Temple's bound for HeH₂³⁺ as an uneven chain

Nuclei 1–3, of charges 1, 1, 2, are fixed on the z axis at 0, 1.2 and 3.6. An electron in ℝ³, at distances r₁, r₂, r₃ from them, has H = −½Δ − 1/r₁ − 1/r₂ − 2/r₃ in atomic units. We enclose its ground energy E from a trial function's mean ⟨H⟩ and variance σ².

Bounds are rounded outwards (lower ones down, upper ones up), and gaps come from the printed numbers. Each basis's ⟨H⟩ and Eckart's numerator are rounded up, and ρ and Eckart's denominator down.

The point group is C∞v, and no two sites are equivalent. The distances, which the sums use unrounded, are
site | to 1 | to 2 | to 3 | others' charge/distance, summed | ⟨H⟩ in its 1s orbital
1 | 0 | 1.2 | 3.6 | 1.39 | −1.72
2 | 1.2 | 0 | 2.4 | 1.67 | −1.98
3 | 3.6 | 2.4 | 0 | 0.694 | −2.69

The ground state has no node, so the group leaves it unchanged, and all trial functions below are invariant too. If ρ is at most the next level of that symmetry, then ⟨(H−E)(H−ρ)⟩ ≥ 0, so E ≥ ⟨H⟩ − σ²/(ρ − ⟨H⟩) once ⟨H⟩ < ρ. Birman–Schwinger with N Sturmian shells on each of the 3 sites and a bounded tail certifies these floors under the first three such levels:
N | lowest | second | third | time
2 | −3.56 | −2.48 | −1.81 | 20 ms
4 | −2.96 | −2.12 | −1.40 | 10 ms
6 | −2.81 | −2.08 | −1.31 | 20 ms
8 | −2.76 | −2.07 | −1.29 | 30 ms
12 | −2.73 | −2.06 | −1.28 | 90 ms
20 | −2.714 | −2.052 | −1.271 | 0.5 s
So take ρ = −2.06.

As a first trial function u, add up
e^(−0.4r₂²);
3e^(−0.4r₃²) + 10e^(−2r₃²) + 7e^(−12r₃²).
With T = −½Δ and V = T − H, normalized u has ⟨T⟩ = 1.686, ⟨V⟩ = 4.354, ‖Tu‖² = 11.30, 2⟨Tu,Vu⟩ = 32.53 and ⟨V²⟩ = 31.50. So ⟨H⟩ is in [−2.669, −2.668] and σ² = ‖Hu‖² − ⟨H⟩² ≈ 11.30 − 32.53 + 31.50 − 7.12, from unrounded integrals, is at most 3.16, which gives E ≥ −2.669 − 3.16/0.608 ≥ −7.87.

Now give each site Gaussians with exponents 0.1×2.5ʲ, j = 0–31 for s, 1–10 for p, 1–6 for d and 2–4 for f, and keep their combinations of that symmetry; the interval integrals take 2.7 s. Temple uses the Ritz vector, and Lehmann's bound is Temple's maximized over the basis, which grows in j or in angular momentum, whichever gives the smaller σ². The split is the percentage of σ² within 0.06 of a site, from 0.06 to 0.6, and beyond 0.6 (uncertified).
basis | size | ⟨H⟩ | σ² ≤ | split | Temple | Lehmann | its gap/(−E)
s, j≤3 | 12 | −2.534 | 3.92 | 40/53/7 | −10.81 | −7.81 | 195%
s, j≤6 | 21 | −2.697 | 2.82 | 87/12/1 | −7.13 | −5.20 | 92%
s, j≤10 | 33 | −2.702 | 0.571 | 97/1/2 | −3.60 | −3.37 | 25%
s, j≤15 | 48 | −2.702 | 0.0742 | 79/3/18 | −2.82 | −2.82 | 4.4%
s, j≤20 | 63 | −2.7024 | 0.0215 | 28/10/62 | −2.736 | −2.732 | 1.1%
sp, j≤20 | 93 | −2.7084 | 0.00695 | 85/2/13 | −2.720 | −2.719 | 0.39%
sp, j≤25 | 108 | −2.70842 | 0.00166 | 37/7/56 | −2.7110 | −2.7107 | 0.084%
spd, j≤25 | 126 | −2.70857 | 0.000788 | 77/6/17 | −2.7098 | −2.7097 | 0.042%
spd, j≤31 | 144 | −2.708574 | 0.000235 | 23/20/57 | −2.70894 | −2.70883 | 0.0095%
spdf, j≤31 | 153 | −2.708581 | 0.000112 | 37/15/48 | −2.70876 | −2.70873 | 0.0055%
In the last row Temple's bound is 0.000112/0.649 ≈ 0.00017 under ⟨H⟩, and beats the Sturmian floor −2.714.

Raising the top exponent from 954 to 93132 divides σ² by 7.7 and lifts Temple's bound by 0.78, while the unrounded ⟨H⟩ moves by 2×10⁻⁵. A missing cusp costs variance in proportion to (charge × ψ)² at the site. The best ψ has |ψ| = 0.028 at {1}, |ψ| = 0.091 at {2} and |ψ| = 1.6 at {3}, which, counting every site, predicts shares of <1%, <1% and 100%; within 0.06 of the sites, the row s, j≤10 has <1%, <1% and 100%. In the row s, j≤6, Lehmann's vector cuts Temple's error, measured from −2.708581, 1.8-fold although only 47% of it is the wanted state; 51% is the last row's second Ritz state, at −2.05.

Leaving out some of the 153 functions moves the two unrounded bounds as follows:
left out | ⟨H⟩ rises by | Lehmann falls by
j>10 | 2.2×10⁻⁵ | 0.53
exponents up to 0.25 | 0.0017 | 0.0058
p | 0.00075 | 0.0055
d | 3.5×10⁻⁵ | 0.00041
f | 7.0×10⁻⁶ | 0.00010
those on {1} | 3.8×10⁻⁵ | 4.4×10⁻⁵
those on {2} | 0.00064 | 0.00061
those on {3} | 0.54 | 0.47

With ρ = −2.48 from N = 2, Temple's last gap would be 0.00049 in place of 0.00017. Lehmann's method with two levels under ρ = −1.28 gives E ≥ −2.70865. Its floor for the second level of this symmetry, with the second Ritz value, puts that level in [−2.051015, −2.050985], which is [0.657566, 0.657665] above E. By Eckart's inequality, at most (⟨H⟩ − E)/(ρ − E) ≤ 6.9×10⁻⁵/0.648 ≤ 0.00011 of the last Ritz vector's squared norm lies outside the true state. Altogether −2.70865 ≤ E ≤ −2.708581.